The monomer–dimer gas on a two-dimensional net with coordination 2 and 4

The infinite net has sites A, B, C and D in each cell (r₁,r₂). The bonds are A–B, A–C, A–D(0,−1), A–D(1,−1), B–C, C–D, C–D(1,0) and their translates, where a bare letter means cell 0. Dimers cover bonds, no two sharing a site, with activity z = 1/4. Bound the pressure p = lim (ln Z)/N per site.

Bounds are rounded outwards (lower ones down, upper ones up). Gaps and percentages come from the printed numbers.

By Heilmann–Lieb the matching polynomial's roots are real, with squares x ≤ 4(4 − 1) = 12. So p is the mean of g(x) = ½ ln(1 + (1/4)x), whose derivatives alternate in sign. By Godsil, ⟨xᵏ⟩ counts closed walks of length 2k on the tree of self-avoiding paths.

From A or C, the paths of 1, 2, … steps number 4, 10, 26, 64, 150, and the closed walks of 2, 4, … steps 4, 4² + 1 + 3×3 = 26, 4³ + 2×4×10 + 1² + 3×3² + 26 = 198, then 1638 and 14238.
From B, the paths of 1, 2, … steps number 2, 6, 16, 48, 116, and the closed walks of 2, 4, … steps 2, 2² + 2×3 = 10, 2³ + 2×2×6 + 2×3² + 16 = 66, then 502 and 4146.
From D, the paths of 1, 2, … steps number 4, 12, 28, 64, 168, and the closed walks of 2, 4, … steps 4, 4² + 4×3 = 28, 4³ + 2×4×12 + 4×3² + 28 = 224, then 1904 and 16792.
With one ring of 3 bonds per cell, the mean first departs from that on the tree of all non-reversing paths at k = 3: 173 − 6×1/4 = 343/2.

For k = 0, 1, …, the moments mₖ = ⟨xᵏ⟩ begin 1, 7/2, 45/2, 343/2, 2841/2, 24707/2, 221763/2, 2034753/2. The means of (12 − x)xᵏ begin 17/2, 39/2, 197/2, 1275/2, 9385/2, 74721/2.

A Gauss, Radau or Lobatto rule replaces the spectrum by a few weighted nodes with the same moments up to order K, fixing none, one or both ends of x's range as nodes. The others are the roots of a polynomial that is orthogonal under the weight which vanishes at those ends. The rule integrates a Hermite interpolant of g, whose remainder has one sign, so rules with a node at 0 give lower bounds and the others upper bounds.
K = 1: Lobatto gives (17/24) g(0) + (7/24) g(12), so p ≥ 0.202.
   Gauss gives g(7/2), so p ≤ 0.315.
K = 2: Radau gives (41/90) g(0) + (49/90) g(45/7), so p ≥ 0.260.
   Radau gives (289/330) g(39/17) + (41/330) g(12) ≈ 0.1985 + 0.0861, so p ≤ 0.285.
K = 3: Lobatto gives (457/1182) g(0) + 0.55556 g(197/39) + (47/813) g(12) ≈ 0 + 0.2268 + 0.0401, so p ≥ 0.2669.
   Gauss, from the roots of 41x² − 371x + 376, gives 0.6524 g(1.163) + 0.34763 g(7.8858) ≈ 0.08325 + 0.18929, so p ≤ 0.2726.
K = 4: Radau, from the roots of 94x² − 1113x + 2549, gives 0.3015 g(0) + 0.4620 g(3.104) + 0.23646 g(8.7366) ≈ 0 + 0.1327 + 0.1369, so p ≥ 0.2696.
   Radau, from the roots of 457x² − 3498x + 2729, gives 0.5812 g(0.8817) + 0.3899 g(6.773) + 0.02893 g(12) ≈ 0.0579 + 0.1931 + 0.0201, so p ≤ 0.2711.
K = 5: Lobatto, from the roots of 2729x² − 28710x + 55805, gives 0.2737 g(0) + 0.4332 g(2.573) + 0.279186 g(7.94727) + 0.01388 g(12) ≈ 0 + 0.10758 + 0.15274 + 0.00962, so p ≥ 0.26994.
   Gauss, from the roots of 1537x³ − 21986x² + 75949x − 34732, gives 0.4679 g(0.5379) + 0.35547 g(4.5657) + 0.17665 g(9.2009) ≈ 0.02952 + 0.13534 + 0.10546, so p ≤ 0.27032.
K = 6: Radau, from the roots of 17366x³ − 294270x² + 1401101x − 1635963, gives 0.2292 g(0) + 0.35954043 g(1.7353234) + 0.2724649 g(5.721246) + 0.1388235 g(9.488611) ≈ 0 + 0.0647802 + 0.1209771 + 0.0843735, so p ≥ 0.270130.
   Radau, from the roots of 183304x³ − 2399121x² + 7351234x − 2810817, gives 0.4320 g(0.4447) + 0.349129 g(3.98014) + 0.2122654 g(8.663361) + 0.0066146 g(12) ≈ 0.0227703 + 0.1205650 + 0.1223093 + 0.0045849, so p ≤ 0.270230.

Gaps are relative to the last row's midpoint, p ≈ 0.270, and K = 9 is skipped.
K | p ≥ | p ≤ | gap/p
6 | 0.270130 | 0.270230 | 0.037%
7 | 0.270155 | 0.270183 | 0.010%
8 | 0.2701687 | 0.2701763 | 0.0028%
10 | 0.27017145 | 0.27017205 | 0.00022%
11 | 0.27017158 | 0.27017176 | 6.7×10⁻⁵%
These rules and 16 exact moments took 0.4 s. The Mayer series begins 7/16 − 45/128 + 343/768 − 2841/4096 ≈ −0.1611, with growing terms from the second on. At K = 8, knowing only x ≤ 24 gives p ≤ 0.2701791, and having no ceiling p ≤ 0.2701825, which multiply the gap by 1.4 and 1.8.

The covered share of the sites is ρ = ⟨zx/(1 + zx)⟩. Its derivatives in x alternate too, and the rules without the top node are Padé approximants. These are the first few.
ρ ≤ 7z/(2 + 7z) ≤ 0.4667
ρ ≥ 49z/(14 + 90z) ≥ 0.3356
ρ ≤ (287z + 752z²)/(82 + 742z + 752z²) ≤ 0.3776
ρ ≥ (658z + 3561z²)/(188 + 2226z + 5098z²) ≥ 0.3640
ρ ≤ (10759z + 84737z² + 69464z³)/(3074 + 43972z + 151898z² + 69464z³) ≤ 0.3681
K = 11 gives 0.3671043 ≤ ρ ≤ 0.3671066. The Bethe approximation, which ignores rings, gives p ≈ 0.27067, and that lies 0.18% of p above the upper bound.